Cutting a 12-site piece of the triangular lattice into fragments: lower bounds in the Hubbard model

The sites, with one orbital each, lie on a triangular grid:

 1   2   3   4   5
   6       7   8   9
        10      11  12

The 18 nearest-neighbour bonds are 1–2–3–4–5, 7–8–9, 11–12, 1–6, 2–6, 3–7, 4–7, 4–8, 5–8, 5–9, 7–10, 8–11, 9–11 and 9–12. The Hamiltonian is H = −t Σ hᵢⱼ + U Σ nᵢ↑nᵢ↓, where hᵢⱼ = Σσ (c†ᵢσ cⱼσ + h.c.) hops along a bond. Here t = 1 and U = 6, so energies are in units of t.

We bound E₀, the lowest energy of this finite lattice model with 10 electrons, using interacting pieces of at most six sites.

Bounds are rounded outwards (lower ones down, upper ones up, after a tiny safety margin that can shift even round values), unless marked “about”. Gaps and percentages come from the printed numbers.

From above, the best determinant found, which breaks spin symmetry with |n↑ − n↓| up to 0.94, gives −8.101 and a Lanczos vector of spin 0 over 627,264 determinants gives E₀ ≤ −10.165, with a hopping energy of −13.7. For a lower bound, put xᵢ = nᵢ − 1 and qᵢ = xᵢ²/2. Since Σxᵢ = −2, the on-site terms equal 6Σqᵢ − 6, and any multiple μ(Σxᵢ + 2) can be subtracted. If H is cut into pieces, E₀ is at least the sum of their lowest eigenvalues, each taken over all electron numbers N and spins S (Anderson's bound).

Start with the bonds. Each term is shared equally among those of the 18 pieces that contain it. Here μ = −3.6, which leaves a constant of 1.2. Like pieces share a row.

piece | how many | N, S | energy ≥
−h₁₂ + 3q₁ + 2q₂ + 1.8x₁ + 1.2x₂ | 3 | 1, 1/2 | −1.252
−h₁₆ + 3(q₁ + q₆) + 1.8(x₁ + x₆) | 1 | 1, 1/2 | −1.301
−h₂₃ + 2(q₂ + q₃) + 1.2(x₂ + x₃) | 1 | 2, 0 | −1.237
−h₃₄ + 2q₃ + 1.5q₄ + 1.2x₃ + 0.9x₄ | 5 | 2, 0 | −1.317
−h₄₇ + 1.5(q₄ + q₇) + 0.9(x₄ + x₇) | 1 | 2, 0 | −1.387
−h₄₈ + 1.5q₄ + 1.2q₈ + 0.9x₄ + 0.72x₈ | 3 | 2, 0 | −1.440
−h₅₈ + 2q₅ + 1.2q₈ + 1.2x₅ + 0.72x₈ | 2 | 2, 0 | −1.379
−h₇,₁₀ + 1.5q₇ + 6q₁₀ + 0.9x₇ + 3.6x₁₀ | 1 | 1, 1/2 | −1.401
−h₉,₁₂ + 1.5q₉ + 3q₁₂ + 0.9x₉ + 1.8x₁₂ | 1 | 2, 0 | −1.232

So E₀ ≥ 1.2 − 3×1.252 − 1.301 − 1.237 − 5×1.317 − 1.387 − 3×1.440 − 2×1.379 − 1.401 − 1.232 = −22.777. The pieces' ground states disagree: ⟨q₁₂⟩ is 0.144 in {9, 12} but 0.262 in {11, 12} (the symmetry-averaged trial state has 0.109). Moving a little of a term to the piece where it contributes the higher energy raises the sum.

The next table tunes the shares, then adds a free-electron piece that spans the whole graph (its minimum is −Σ|one-electron levels|), and then lets overlapping pieces trade terms Sᵢ·Sⱼ, xᵢxⱼ and longer hops that cancel in the sum. Each entry has its own tuned μ. A piece that lies inside a larger one is dropped.

pieces | how many | sites in each | equal | tuned | free piece | trades | gap/hopping energy | seconds
bonds | 18 | 2 | −22.62 | −22.28 | −15.27 | −15.27 | 37% | 2.1
stars (a site and its neighbours) | 6 | 4–6 | −12.35 | −11.14 | −11.14 | −11.01 | 6.2% | 7.6
connected triples | 29 | 3 | −17.49 | −14.95 | −13.71 | −13.17 | 22% | 8.1
connected sets of four | 47 | 4 | −16.39 | −11.95 | −11.95 | −11.77 | 12% | 62

For the stars, the three steps remove 55%, 0% and 6% of the equal shares' gap. Without the free piece, the tuned bonds do worse than simply dropping U, which gives about −17.69.

Here is a whole certificate on the stars, with the shares from the column “tuned” rounded. Here μ = −1.3, which leaves a constant of −3.4. A piece's slack is its mean in the trial state less its bound.

piece | copies | N, S | energy ≥ | slack
−(h₁₂ + h₁₆ + h₂₆) − 0.85h₂₃ + 6(q₁ + q₆) + 5.85q₂ + 1.9q₃ + 1.3(x₁ + x₆) + 1.2x₂ + 0.7x₃ | 1 | 3, 1/2 | −1.678 | 0.126
−0.15(h₂₃ + h₃₄) − 0.1h₃₇ − 0.05h₄₇ + 0.15(q₂ + q₇) + 1.25q₃ + 0.25q₄ + 0.1x₂ + 0.25x₃ + 0.05(x₄ + x₇) | 1 | 2, 0 | −0.261 | 0.078
−0.4h₃₄ − 0.15(h₃₇ + h₇₈) − 0.3h₄₅ − 0.25h₄₇ − 0.2h₄₈ − 0.1h₅₈ + 0.95q₃ + 2.15q₄ + 0.7q₅ + 0.65q₇ + 0.45q₈ + 0.1(x₃ + x₅) + 0.45x₄ + 0.05x₈ | 1 | 5, 1/2 | −0.675 | 0.151
−0.45(h₃₄ + h₇₈) − 0.75h₃₇ − 0.5h₄₇ − 0.25h₄₈ − h₇,₁₀ + 1.9q₃ + 1.8q₄ + 4.9q₇ + 0.15q₈ + 6q₁₀ + 0.25x₃ + 0.2x₄ + 1.05x₇ + 1.3x₁₀ | 1 | 5, 1/2 | −1.429 | 0.207
−0.7(h₄₅ + h₅₈) − 0.2h₄₇ − 0.55h₄₈ − 0.65h₅₉ − 0.4h₇₈ − 0.6h₈₉ − 0.3h₈,₁₁ − 0.25h₉,₁₁ + 1.8q₄ + 4.55q₅ + 0.3q₇ + 4.8q₈ + 1.95q₉ + 0.7q₁₁ + 0.6x₄ + x₅ + 0.2x₇ + 1.15x₈ + 0.8x₉ + 0.35x₁₁ | 1 | 4, 0 | −2.011 | 0.292
−0.2h₅₈ − 0.35h₅₉ − 0.4h₈₉ − 0.7h₈,₁₁ − 0.75h₉,₁₁ − (h₉,₁₂ + h₁₁,₁₂) + 0.75q₅ + 0.6q₈ + 4.05q₉ + 5.3q₁₁ + 6q₁₂ + 0.2x₅ + 0.1x₈ + 0.5x₉ + 0.95x₁₁ + 1.3x₁₂ | 1 | 4, 0 | −1.740 | 0.173

So E₀ ≥ −3.4 − 1.678 − 0.261 − 0.675 − 1.429 − 2.011 − 1.740 = −11.194. The slacks add up to 1.027, which is this certificate's gap up to rounding, and 28% of that lies in the piece on {4, 5, 7, 8, 9, 11}. The best entry in the table of all the cuts gives −11.01 ≤ E₀ ≤ −10.165.